Density-matrix bounds for oxamide (C₂H₄N₂O₂) as the C1–N1 bond stretches, (6e, 6o)

The model geometry is planar C2h, with these bond lengths in Å: C1–N1, C2–N2 1.34; C1–O1, C2–O2 1.21; C1–C2 1.54; N1–H1, N2–H4 1.01; N1–H2, N2–H3 1.01. Angles: C2–C1–N1 112°, O1–C1–N1 126°, H1–N1–C1 117°, H2–N1–C1 122°. Dihedrals: N2–C2–C1–N1 180°, C2–C1–N1–H1 0°. From there C1–N1 is set to r = 1.1, 1.34, 1.6, 1.9, 2.3, 2.7 and 3.4 Å, the pieces moving rigidly. At each point H is the Coulomb Hamiltonian of 6 electrons in the 6 natural orbitals of a ¹A′ CASSCF/6-31G solution, with 20 inner orbitals (17 a′, 3 a″) kept full. This finite model is defined by its integrals in double precision, and its lower bounds say nothing about the continuum.

Orbitals at 1.34 Å (Cs labels; main atomic weights):
1 (a′): σ(C1–N1); N1 2p 45%, C1 2p 22%, C1 2s 20%
2 (a′): σ(C1–C2); C1 2p 37%, C2 2p 32%
3 (a″): π(C1–O1); O1 2p 69%, C1 2p 25%
4 (a″): π*(C1–N1, C1–O1); C1 2p 54%, O1 2p 30%
5 (a′): σ*(C1–C2); C2 2p 25%, C1 2s 25%, C1 2p 21%
6 (a′): σ*(C1–N1); C1 2p 40%, N1 2p 26%, N1 2s 14%

E(r) is H's lowest singlet eigenvalue, in millihartree (mEh) from −336.569 hartree. The correlation energy will mean its depth below the restricted Hartree–Fock solution of H that is reached from Φ, the closed-shell determinant of these orbitals with most weight in that state. How do the lower bounds hold up along this path, and do MP2 or coupled cluster fall below them?

Energy bounds are rounded outwards (lower ones down, upper ones up), and MP2, CCSD and CCSD(T) energies towards E. The bounds' gaps, and the percentages that follow, come from the printed numbers.

⟨H⟩ is linear in the one- and two-electron density matrices (the moments), so its minimum under conditions that every state obeys is a lower bound, here certified in interval arithmetic. The minimizing moments are called the optimum. With annihilators a, occupations n = a†a and their total N, ⟨B†B⟩ ≥ 0 for any linear combination B of monomials aa (D), a†a† (Q) or a†a (G). For aaa (T1) or a†aa (T2), the three-electron terms cancel in ⟨B†B + BB†⟩ ≥ 0. The moments are spin-invariant, and obey the sum rules ⟨X(N − 6)⟩ = ⟨XS_z⟩ = 0 for X = 1 or a†a.

Full CI gives the trial state Ψ (¹A′), which is numerically exact, so the gaps below are the lower bounds' own slack.
r | natural occupations | weight of Φ | correlation energy | E ≤
1.1 Å | 2.00 1.98 1.96 0.05 0.02 0.01 | 0.97 | 50.1 | 44.546
1.34 Å | 1.99 1.98 1.93 0.07 0.02 0.01 | 0.95 | 64.4 | −64.959
1.6 Å | 1.98 1.97 1.92 0.08 0.03 0.02 | 0.94 | 79.8 | −37.132
1.9 Å | 1.98 1.92 1.91 0.09 0.08 0.02 | 0.91 | 97.0 | 25.731
2.3 Å | 1.98 1.90 1.78 0.22 0.10 0.02 | 0.84 | 126 | 92.537
2.7 Å | 1.98 1.90 1.54 0.46 0.10 0.02 | 0.72 | 167 | 127.596
3.4 Å | 1.98 1.90 1.19 0.81 0.10 0.02 | 0.56 | 238 | 144.905

Lower bounds, with each gap as a share of the correlation energy:
r | DQ | DQG | DQG+T1 | DQG+T1+T2
1.1 Å | −3.4 (96%) | 42.12 (4.8%) | 44.295 (0.50%) | 44.537 (0.018%)
1.34 Å | −131.6 (103%) | −68.98 (6.2%) | −65.326 (0.57%) | −64.983 (0.037%)
1.6 Å | −141.9 (131%) | −42.74 (7.0%) | −37.771 (0.80%) | −37.191 (0.074%)
1.9 Å | −98.2 (128%) | 18.87 (7.1%) | 24.785 (0.98%) | 25.622 (0.11%)
2.3 Å | −33.7 (100%) | 84.53 (6.4%) | 91.156 (1.1%) | 92.381 (0.12%)
2.7 Å | 1.0 (76%) | 119.25 (5.0%) | 126.012 (0.95%) | 127.446 (0.090%)
3.4 Å | 10.7 (56%) | 136.90 (3.4%) | 143.548 (0.57%) | 144.786 (0.050%)
mean seconds | 0.06 | 0.1 | 0.2 | 0.7

Next is the DQG optimum, uncertified. An eigenvalue is the least value of a condition's mean square over B with coefficients of norm 1 (– if above −10⁻⁵).
r | DQG gap | largest difference from Ψ's occupations | T1 eigenvalue | T2 eigenvalue | gap closed by T1
1.1 Å | 2.426 | 0.0016 | −0.0024 | −0.0037 | 90%
1.34 Å | 4.021 | 0.0032 | −0.0033 | −0.0050 | 91%
1.6 Å | 5.608 | 0.0050 | −0.0052 | −0.0081 | 89%
1.9 Å | 6.861 | 0.0071 | −0.0076 | −0.013 | 86%
2.3 Å | 8.007 | 0.0086 | −0.011 | −0.018 | 83%
2.7 Å | 8.346 | 0.0093 | −0.012 | −0.021 | 81%
3.4 Å | 8.005 | 0.0087 | −0.013 | −0.024 | 83%

At 1.34 Å, Ψ has the leading weights |222000⟩ 0.952, |220200⟩ 0.032, |202020⟩ 0.0071 (digits are occupations of that point's natural orbitals, in order). The DQG optimum violates T2, for example on orbitals 1 [σ(C1–N1)], 2 [σ(C1–C2)] and 6 [σ*(C1–N1)]. Take B₁ = a†₂↓a₆↑a₁↑ and B₂ = a†₂↓a₆↑a₂↑ (braces are anticommutators).
rounded mean of | Ψ | DQG
{B₁†, B₁} = n₁↑(1−n₂↓)n₆↑ + (1−n₁↑)n₂↓(1−n₆↑) = n₂↓ − n₁↑n₂↓ + n₁↑n₆↑ − n₂↓n₆↑ | 0.0015 | 0.0018
{B₂†, B₂} = n₂↑(1−n₂↓)n₆↑ + (1−n₂↑)n₂↓(1−n₆↑) | 0.0013 | 0.0003
{B₁†, B₂} = [(1−n₂↓)n₆↑ − n₂↓(1−n₆↑)]a†₁↑a₂↑ = −(n₂↓ − n₆↑)a†₁↑a₂↑ | 0.0011 | 0.0021
In the last column the cross term's size exceeds the Cauchy–Schwarz limit √(0.0018×0.0003) = 0.0007. For B = B₁ − B₂, ⟨B†B + BB†⟩ = 0.0018 + 0.0003 − 2×0.0021 = −0.0021, against 0.0006 in Ψ. Alone, this 2×2 block gives E ≥ −68.77, closing 5.2% of the gap.

That optimum also violates T1, for example on orbitals 1 [σ(C1–N1)], 2 [σ(C1–C2)], 3 [π(C1–O1)] and 4 [π*(C1–N1, C1–O1)]. Take B₁ = a₄↑a₃↓a₂↑ and B₂ = a₄↑a₃↑a₁↓.
rounded mean of | Ψ | DQG
{B₁†, B₁} = n₂↑n₃↓n₄↑ + (1−n₂↑)(1−n₃↓)(1−n₄↑) = 1 − n₂↑ − n₃↓ − n₄↑ + n₂↑n₃↓ + n₂↑n₄↑ + n₃↓n₄↑ | 0.0006 | 0.0003
{B₂†, B₂} = n₁↓n₃↑n₄↑ + (1−n₁↓)(1−n₃↑)(1−n₄↑) | 0.0005 | 0.0002
{B₁†, B₂} = [n₄↑ + (1−n₄↑)]a†₂↑a†₃↓a₃↑a₁↓ = a†₂↑a†₃↓a₃↑a₁↓ | −0.0002 | −0.0010
In the last column the cross term's size exceeds the Cauchy–Schwarz limit √(0.0003×0.0002) = 0.0002. For B = B₁ + B₂, ⟨B†B + BB†⟩ = 0.0003 + 0.0002 − 2×0.0010 = −0.0015, against 0.0007 in Ψ. Alone, this 2×2 block gives E ≥ −68.89, closing 2.2% of the gap.

At 2.7 Å, where the DQG gap is largest in mEh, Ψ has the leading weights |222000⟩ 0.724, |220200⟩ 0.215, |202020⟩ 0.034. The DQG optimum violates T2, for example on orbitals 2 [π(C1–O1)], 3 [σ(C1–N1)], 4 [σ*(C1–N1)] and 5 [π*(C1–O1)]. Take B₁ = a†₃↓a₂↓a₂↑ and B₂ = a†₄↑a₅↑a₂↑.
rounded mean of | Ψ | DQG
{B₁†, B₁} = n₂↑n₂↓(1−n₃↓) + (1−n₂↑)(1−n₂↓)n₃↓ = n₃↓ + n₂↑n₂↓ − n₂↑n₃↓ − n₂↓n₃↓ | 0.252 | 0.251
{B₂†, B₂} = n₂↑(1−n₄↑)n₅↑ + (1−n₂↑)n₄↑(1−n₅↑) | 0.005 | 0.002
{B₁†, B₂} = [n₂↑ + (1−n₂↑)]a†₂↓a†₄↑a₅↑a₃↓ = a†₂↓a†₄↑a₅↑a₃↓ | −0.027 | −0.044
In the last column the cross term's size exceeds the Cauchy–Schwarz limit √(0.251×0.002) = 0.022. For B = B₁ + 4B₂, ⟨B†B + BB†⟩ = 0.251 + 16×0.002 − 8×0.044 = −0.069, against 0.116 in Ψ. Alone, this 2×2 block gives E ≥ 119.58, closing 4.0% of the gap.

That optimum also violates T1, for example on orbitals 2 [π(C1–O1)], 3 [σ(C1–N1)], 4 [σ*(C1–N1)] and 5 [π*(C1–O1)]. Take B₁ = a₄↑a₂↓a₂↑ and B₂ = a₅↑a₃↓a₂↑.
rounded mean of | Ψ | DQG
{B₁†, B₁} = n₂↑n₂↓n₄↑ + (1−n₂↑)(1−n₂↓)(1−n₄↑) = 1 − n₂↑ − n₂↓ − n₄↑ + n₂↑n₂↓ + n₂↑n₄↑ + n₂↓n₄↑ | 0.252 | 0.250
{B₂†, B₂} = n₂↑n₃↓n₅↑ + (1−n₂↑)(1−n₃↓)(1−n₅↑) | 0.004 | 0.002
{B₁†, B₂} = [n₂↑ + (1−n₂↑)]a†₂↓a†₄↑a₅↑a₃↓ = a†₂↓a†₄↑a₅↑a₃↓ | −0.027 | −0.044
In the last column the cross term's size exceeds the Cauchy–Schwarz limit √(0.250×0.002) = 0.022. For B = B₁ + 4B₂, ⟨B†B + BB†⟩ = 0.250 + 16×0.002 − 8×0.044 = −0.070, against 0.100 in Ψ. Alone, this 2×2 block gives E ≥ 119.44, closing 2.3% of the gap.

At 3.4 Å, Ψ has the leading weights |222000⟩ 0.561, |220200⟩ 0.377, |202020⟩ 0.026. The DQG optimum violates T2, for example on orbitals 2 [π(C1–O1)], 3 [σ(C1–N1)], 4 [σ*(C1–N1)] and 5 [π*(C1–O1)]. Take B₁ = a†₄↓a₅↑a₃↑ and B₂ = a†₅↓a₅↑a₂↑.
rounded mean of | Ψ | DQG
{B₁†, B₁} = n₃↑(1−n₄↓)n₅↑ + (1−n₃↑)n₄↓(1−n₅↑) = n₄↓ − n₃↑n₄↓ + n₃↑n₅↑ − n₄↓n₅↑ | 0.408 | 0.409
{B₂†, B₂} = n₂↑n₅↑(1−n₅↓) + (1−n₂↑)(1−n₅↑)n₅↓ | 0.005 | 0.001
{B₁†, B₂} = −[n₅↑ + (1−n₅↑)]a†₃↑a†₅↓a₄↓a₂↑ = −a†₃↑a†₅↓a₄↓a₂↑ | −0.035 | −0.053
In the last column the cross term's size exceeds the Cauchy–Schwarz limit √(0.409×0.001) = 0.020. For B = B₁ + 5B₂, ⟨B†B + BB†⟩ = 0.409 + 25×0.001 − 10×0.053 = −0.096, against 0.183 in Ψ. Alone, this 2×2 block, the better of two tried, gives E ≥ 137.51, closing 7.6% of the gap.

MP2, CCSD (iterated from the CISD amplitudes) and CCSD(T) are floating-point values for the same H, on the restricted Hartree–Fock solution that Φ relaxes to. A value below a lower bound is marked with the first rung that shows it. A ? means that the printed bounds do not decide. Unmarked values lie above E.
r | HOMO–LUMO gap (hartree) | MP2 | CCSD | CCSD(T)
1.1 Å | 0.83 | 60.6 | 44.589 | 44.554
1.34 Å | 0.79 | −42.8 | −64.855 | −64.939
1.6 Å | 0.77 | −8.6 | −36.91 | −37.080
1.9 Å | 0.72 | 62.7 | 26.15 | 25.824
2.3 Å | 0.50 | 145.8 | 93.32 | 92.633
2.7 Å | 0.36 | 202.1 | 128.82 | 127.480 ?
3.4 Å | 0.22 | 237.3 | 146.64 | 143.91 < DQG+T1+T2
CCSD(T) is below this H's exact energy at 3.4 Å, by at least 144.786 − 143.91 = 0.876 mEh (0.37% of the correlation energy).

One point's lower bound and another's upper bound enclose E(3.4 Å) − E(1.34 Å), which the trial energies put at 209.864.
conditions | at least | at most | width over that
DQG | 136.90 − (−64.959) = 201.859 | 144.905 − (−68.98) = 213.885 | 5.7%
DQG+T1 | 143.548 − (−64.959) = 208.507 | 144.905 − (−65.326) = 210.231 | 0.82%
DQG+T1+T2 | 144.786 − (−64.959) = 209.745 | 144.905 − (−64.983) = 209.888 | 0.068%
DQG proves that 1.34 Å is the lowest of these points in this orbital space, whereas DQ cannot rule out 1.6 Å or 1.9 Å.